Ground-state bootstrap of two planar rotors with gear-like coupling

The angles φⱼ have period 2π, and nⱼ = −i ∂/∂φⱼ has no cut-off. H = n₁² + n₂² + V, with
  V = −6 cos 2φ₁ − 0.5 cos(φ₁ + φ₂) − 6 cos 2φ₂.
Bound the ground energy E₀ on both sides.

Bounds are rounded outwards (lower ones down, upper ones up). Gaps and growth factors come from the printed numbers.

The ground state is invariant under (φ₁, φ₂) → (−φ₁, −φ₂), (φ₁, φ₂) → (φ₁ + π, φ₂ + π) and (φ₁, φ₂) → (φ₂, φ₁). For an angle θ, write i[H, θ] = 2κm with [θ, m] = i, and V′ = i[m, V]. The stationarity of m sin tθ is the recursion 2κt⟨m cos tθ m⟩ = ⟨V′ sin tθ⟩ − ½κt³⟨cos tθ⟩. For instance, at t = 1:
  θ = 2φ₁: κ = 4, m = 0.5n₁, V′ = 6 sin 2φ₁ + 0.25 sin(φ₁ + φ₂)
    ⟨m cos θ m⟩ = (24 − 16⟨cos 2φ₁⟩ + ⟨cos(φ₁ − φ₂)⟩ − 24⟨cos 4φ₁⟩ − ⟨cos(3φ₁ + φ₂)⟩)/64
  θ = φ₁ + φ₂: κ = 2, m = 0.5n₁ + 0.5n₂, V′ = 6 sin 2φ₁ + 0.5 sin(φ₁ + φ₂) + 6 sin 2φ₂
    ⟨m cos θ m⟩ = (1 − 4⟨cos(φ₁ + φ₂)⟩ + 24⟨cos(φ₁ − φ₂)⟩ − 12⟨cos(3φ₁ + φ₂)⟩ − ⟨cos(2φ₁ + 2φ₂)⟩ − 12⟨cos(φ₁ + 3φ₂)⟩)/16

For a real periodic F, H is the local energy ε = (H exp F)/exp F plus a positive form in the operators ∂ⱼ − ∂ⱼF. Take
  F = 0.7 cos 2φ₁ + 0.7 cos 2φ₂
  ∂₁F = −1.4 sin 2φ₁
  ∂₂F = −1.4 sin 2φ₂
  ε = −1.96 − 3.2 cos 2φ₁ − 0.5 cos(φ₁ + φ₂) − 3.2 cos 2φ₂ + 0.98 cos 4φ₁ + 0.98 cos 4φ₂
A sum of squares proves ε ≥ −7.04, so E₀ ≥ −7.04. With more harmonics,
  F = 0.95 cos 2φ₁ + 0.04 cos(φ₁ + φ₂) + 0.95 cos 2φ₂ − 0.05 cos 4φ₁ − 0.05 cos 4φ₂
  ε = −3.6516 − 1.82 cos 2φ₁ − 0.42 cos(φ₁ + φ₂) − 0.152 cos(φ₁ − φ₂) − 1.82 cos 2φ₂ + 1.005 cos 4φ₁ + 0.076 cos(3φ₁ + φ₂) + 0.008 cos(3φ₁ − φ₂) + 0.0016 cos(2φ₁ + 2φ₂) + 0.076 cos(φ₁ + 3φ₂) + 0.008 cos(φ₁ − 3φ₂) + 1.005 cos 4φ₂ − 0.38 cos 6φ₁ − 0.008 cos(5φ₁ + φ₂) − 0.008 cos(φ₁ + 5φ₂) − 0.38 cos 6φ₂ + 0.02 cos 8φ₁ + 0.02 cos 8φ₂
Now ε ≥ −6.43, so E₀ ≥ −6.43.

At level L, an operator O combines products of up to L of V's exponentials, and of up to L − 1 with one nⱼ. Every state has ⟨O†O⟩ ≥ 0, and the ground state is stationary and has ⟨O†[H, O]⟩ ≥ 0 too. The least and greatest ⟨H⟩ that they allow bound E₀, by exactly checked semidefinite duals. The gap is from the lower bound to the best trial energy, relative to the energy gained from V, −E₀ ≈ 6.04.

L | operators | lower, from ⟨O†O⟩ alone | lower | upper | gap | seconds
1 | 9 | −6.85 | −6.65 | none | 0.10 | 0.1
2 | 35 | −6.084 | −6.059 | −4.03 | 0.0025 | 0.3
3 | 85 | −6.0470 | −6.04379 | −5.07 | 2.9×10⁻⁵ | 2
4 | 159 | −6.04415 | −6.0436143 | −5.16 | 4.0×10⁻⁷ | 15

Trial states give E₀ ≤ −6.0417 (a product state) and E₀ ≤ −6.0436119 (all |nⱼ| ≤ 15). With constraints left out at level 2:

restriction | lower | distance from the best trial energy grows by
no exponential multiplies an nⱼ | −6.20 | ×10
only multiples of one term's angle | −6.080 | ×2.4
⟨O†[H, O]⟩ ≥ 0 only at level 1, stationarity kept | −6.077 | ×2.2
no product of two exponentials | −6.15 | ×6.9
no new operator uses 2φ₁ or 2φ₂ | −6.40 | ×23

The constraints bound other means too. The last two columns are uncertified.

mean of | certified at level 2, with ⟨H⟩ ≤ the trial energy | an optimum of ⟨O†O⟩ ≥ 0 at level 1 | product state
cos(φ₁ + φ₂) | [0.764, 0.845] | 0.72 | 0.84
cos 2φ₁ | [0.7069, 0.7155] | 0.72 | 0.71
n₁² | [1.420, 1.477] | 1.08 | 1.46
n₁n₂ | [0.003, 0.031] | 0 within 10⁻⁴ | 0 within 10⁻⁴

Second-order perturbation theory gives −9.06, which is provably too low. The harmonic approximation min V + ½Σω, with min V ≈ −12.5 and ω ≈ 6.93, 7.07, gives −5.5, which is provably too high.